Casimir bounds for Cr₅ as an edge-capped cubane

All 5 sites are Cr³⁺ (s = 3/2). H = Σ J Sᵢ·Sⱼ over 8 bonds (model values, cm⁻¹):
J = 10 on 1–2, 1–3, 1–4, 2–3, 2–4, 3–4
J = 6 on 1–5, 2–5
Bound E₀, the lowest of its 1024 energies, by splitting H into solvable pieces.

Bounds are rounded outwards (lower ones down, upper ones up). Gaps, the slack and its shares come from the printed numbers.

If H is a sum of pieces, E₀ is at least the sum of their lowest eigenvalues. S(A) sums the spins on the sites A, so S(A)² = Σ s(s+1) + 2Σ Sᵢ·Sⱼ. Two such spins of sizes a and b, coupled to c (written a ⊗ b → c), have S(A)·S(B) = [c(c+1) − a(a+1) − b(b+1)]/2. Images are under the 4 symmetries generated by (3 4) and (1 2).

Minimizing each bond, E₀ ≥ −6×10×(3/2)×(3/2 + 1) − 2×6×(3/2)×(3/2 + 1) = −270. That would need S₁·S(2,3,4,5) = −4×3.75 = −15, below its minimum −10.5.

A star is a site with some of its neighbours. A linear program shares the couplings among stars:
  5 S₁·S(2,3,4,5) ≥ −5×(3/2)×(6 + 1) = −52.5; likewise S₂·S(1,3,4,5)
  5 S₃·S(1,2,4) ≥ −5×(3/2)×(9/2 + 1) = −41.25; likewise S₄·S(1,2,3)
  S₅·S(1,2) ≥ −(3/2)×(3 + 1) = −6
Pairs in several pieces get their full J: 2×5 = 10 on 1–2, 1–3, 3–4; 5 + 1 = 6 on 1–5 (and pairs equivalent by symmetry). So E₀ ≥ −2×52.5 − 2×41.25 − 6 = −193.5. No weights do better: ⟨Sᵢ·Sⱼ⟩ = −3 on 1–2, 1–5, 2–5; −2.25 on 1–3, 1–4, 2–3, 2–4; −3.75 on 3–4 obeys all such inequalities at this energy. But it makes S(1,2,3,4)² = 15 + 2×(−3 − 4×2.25 − 3.75) = −16.5, below its minimum 0.

Adding triangles and tetrahedra:
  5 S(1,2,3,4)² ≥ 0
  6 S₅·S(1,2) ≥ −6×(3/2)×(3 + 1) = −36
Subtract the squares' s(s+1) terms, 20×3.75 = 75. So E₀ ≥ −36 − 75 = −111. Bicliques such as S(1,2)·S(3,4,5) gain nothing.

S(A)², S(B)² and S(A)·S(B) commute, so mixed pieces are solvable too, bonded or not:
  6 S(1,2)·S(3,4,5) + 4 S(1,2)² + 2 S(3,4,5)² is least at 3 ⊗ 9/2 → 3/2: 6×(−16.5) + 4×12 + 2×24.75 = −1.5
  4 S(1,2)·S(3,4) + S(1,2)² + 2 S(3,4)² is least at 3 ⊗ 3 → 0: 4×(−12) + 12 + 2×12 = −12
  −4 S₅·S(3,4) + S(3,4)² is least at 3/2 ⊗ 3 → 9/2: −4×4.5 + 12 = −6
Pairs in several pieces get their full J: 8 + 2 = 10 on 1–2; 6 + 4 = 10 on 1–3; 2×4 + 2 = 10 on 3–4; 4 − 4 = 0 on 3–5. Subtract the squares' s(s+1) terms, 22×3.75 = 82.5. So E₀ ≥ −1.5 − 12 − 6 − 82.5 = −102.

Any state's mean energy bounds E₀ from above. A collinear state with 3, 4, 5 down frustrates 1–2, 3–4 and gives −4×22.5 − 2×13.5 + 2×22.5 = −72. In a coupled state Sᵢ acts as gᵢS(A) (projection theorem), with g = 1 at first. Joining A to B adds the energy K times the product S(A)·S(B), where K = Σ J gᵢgⱼ over the bonds between them:
  Align S(1,2) to 3: g = 1/2, inner bonds 10×2.25 = 22.5.
  Align S(3,4,5) to 9/2: g = 1/3, inner bonds 10×2.25 = 22.5.
  S(1,2) with S(3,4,5), 3 ⊗ 9/2 → 3/2: product (3.75 − 12 − 24.75)/2 = −16.5, K = 4×10×(1/3)×(1/2) + 2×6×(1/3)×(1/2) = 26/3, energy −143.
So E₀ ≤ 2×22.5 − 143 = −98, with S = 3/2.

method | certified E₀ | relative gap to −98.586
8 bonds | ≥ −270.000 | 174%
+ 31 stars | ≥ −193.500 | 96.3%
+ 6 triangles and tetrahedra | ≥ −111.000 | 13%
+ 6 bicliques | ≥ −111.000 | 13%
3 pieces as above | ≥ −102.000 | 3.5%
SDP, ⟨O†O⟩ ≥ 0 for O linear in the spins (5 moments, <0.1 s) | ≥ −120.001 | 22%
SDP, O quadratic (27 moments, <0.1 s) | ≥ −99.388 | 0.81%
collinear | ≤ −72.000 | 27%
coupled | ≤ −98.000 | 0.59%
diagonalization (blocks ≤ 36, <0.1 s) | −98.587 to −98.586 | 0

Uncertified ⟨Sᵢ·Sⱼ⟩, averaged over images, in the ground state (coupled state in brackets): 2.25 (2.25) on 1–2, −2.82 (−2.75) on 1–3, −2.58 (−2.75) on 1–5, 2.25 (2.25) on 3–4. The last split's slack, −98.586 + 102 = 3.414, divides among its pieces by how far their means in that state (from unrounded correlations) exceed their minima:
piece | mean | minimum | share with images
4 S(1,2)·S(3,4) + S(1,2)² + 2 S(3,4)² | −9.06 | −12 | 86%
−4 S₅·S(3,4) + S(3,4)² | −5.69 | −6 | 9%
6 S(1,2)·S(3,4,5) + 4 S(1,2)² + 2 S(3,4,5)² | −1.34 | −1.5 | 5%

Diagonalization finds S = 3/2 for the ground state. It puts other total spins, led by 1/2, above −97.148, so at least 1.438 cm⁻¹ higher.